Lower bounds from spin-reflection positivity for an 11-site piece of the triangular lattice in the attractive Hubbard model

The sites, with one orbital each, lie on a triangular grid:

 1   2   3       4   5
   6       7   8
     9  10  11

The 14 nearest-neighbour bonds are 1–2–3, 4–5, 7–8, 9–10–11, 1–6, 2–6, 3–7, 4–8, 6–9, 7–10, 7–11 and 8–11. The Hamiltonian is H = −t Σ hᵢⱼ + U Σ nᵢ↑nᵢ↓, where hᵢⱼ = Σσ (c†ᵢσ cⱼσ + h.c.) hops along a bond. Here t = −1 and U = −1, so energies are in units of |t|.

E(N) is the lowest energy of this finite lattice model with N electrons. We certify E(12) and its even neighbours.

Bounds are rounded outwards (lower ones down, upper ones up), unless marked ≈. Differences and percentages come from the printed numbers, and errors marked < are rounded up.

Every multiplet of 12 electrons has a state with six of each spin. Its amplitudes form a 462×462 matrix W, indexed by the up and down occupations a and b. H acts as L(W) = TW + WT + D∘W, where T is the one-body operator for six spinless fermions, ∘ multiplies entries and D(a, b) = −a·b. So D is minus a Gram matrix.

Replacing a Hermitian W by |W| can't raise that term and changes no other, so some lowest state has W₀ ⪰ 0 (Lieb). If W ≻ 0 and L(W) ⪰ eW, then E(12) tr(W₀W) = tr(W₀L(W)) ≥ e tr(W₀W). This matrix form of Barta's bound needs only 462×462 factorizations for 213,444 amplitudes. The one-electron levels are −2.1838, −1.6346, −1.5398, −1 (twice), −0.3253, 0.2685, 1, 1.2906, 2.2337 and 2.8906. W = 1 has L(W) = 2T − 6, so the lowest six give e ≈ 2×(−7.6835) − 6 = −21.3670. The best determinant found gives −18.72110 and a converged Lanczos vector −18.89320. Errors below are measured from the latter, as shares of the correlation energy between the two, 0.17210.

The matrix exp(−βT) is a number-projected BCS state, and multiplying its entries by exp(−gD), a Gutzwiller factor, keeps it positive. With tr W² = 1 and δ = 10⁻⁷ added to the diagonal, the largest e and the Rayleigh quotient bracket E(12) (a dash is below −100):

β | g = 0 | g = 0.05 | g = 0.1 | g = 0.2 | g = 0.3
0.3 | [−19.90, −13.5] | [−20.0, −13.2] | [−20.0, −13.0] | [−20.1, −12.5] | [−20.2, −12.0]
0.5 | [−19.45, −16.0] | [−19.50, −15.8] | [−19.54, −15.6] | [−19.64, −15.1] | [−19.73, −14.6]
0.7 | [−19.24, −17.3] | [−19.25, −17.2] | [−19.29, −17.1] | [−19.38, −16.7] | [−19.48, −16.3]
1.5 | [–, −18.61] | [−41, −18.65] | [−23.3, −18.66] | [−19.05, −18.61] | [−19.13, −18.45]
3 | [–, −18.72] | [−58, −18.797] | [−39, −18.845] | [−37, −18.862] | [−35, −18.77]
10 | [–, −18.70] | [–, −18.78] | [–, −18.835] | [–, −18.861] | [–, −18.78]

The best lower bound here, at β = 1.5 and g = 0.2, errs by 91%, and the best upper bound, at β = 3 and g = 0.2, by 18%. The latter state's own lower bound is worse than that of W = 1. Lanczos vectors grown from W = 1 needn't be positive, so δ is tuned for their lower bounds.

steps | least eigenvalue of W | δ | E(12) ≥ | error | E(12) ≤ | error
4 | −0.05 | 0.1 | −19.94 | 608% | −15.954 | >1000%
8 | −0.02 | 0.1 | −19.20 | 178% | −18.598 | 172%
12 | −0.009 | 0.1 | −19.27 | 219% | −18.868 | 15%
16 | −9×10⁻⁴ | 0.03 | −19.25 | 207% | −18.89234 | 0.50%
24 | −8×10⁻⁵ | 0.001 | −18.934 | 24% | −18.89318 | 0.012%
32 | −7×10⁻⁶ | 10⁻⁴ | −18.8990 | 3.4% | −18.89320 | <0.006%

After 80 Lanczos steps, W's eigenvalues begin 0.978, 0.136, 0.088, 0.069 and 0.062, and 10 of the 462 are below 10⁻⁷. With δ = 10⁻⁷ it proves −18.89321 ≤ E(12) ≤ −18.89320, in 1.1 s. Other sectors go the same way.

N | size of W | free electrons | E(N) ≥ | E(N) ≤ | E(N) − E(N − 2)
6 | 165 | −10.7164 | −11.7650 | −11.7649 | –
8 | 330 | −12.7164 | −14.5769 | −14.5768 | [−2.8120, −2.8118]
10 | 462 | −14.7164 | −17.3111 | −17.3110 | [−2.7343, −2.7341]
12 | 462 | −15.3670 | −18.8933 | −18.8932 | [−1.5823, −1.5821]
14 | 330 | −14.8300 | −19.4950 | −19.4949 | [−0.6018, −0.6016]
16 | 165 | −12.8300 | −18.8599 | −18.8598 | [0.6350, 0.6352]

So at N = 12 the next pair costs 0.9803 to 0.9807 more than the last, against 1.1876 for free electrons.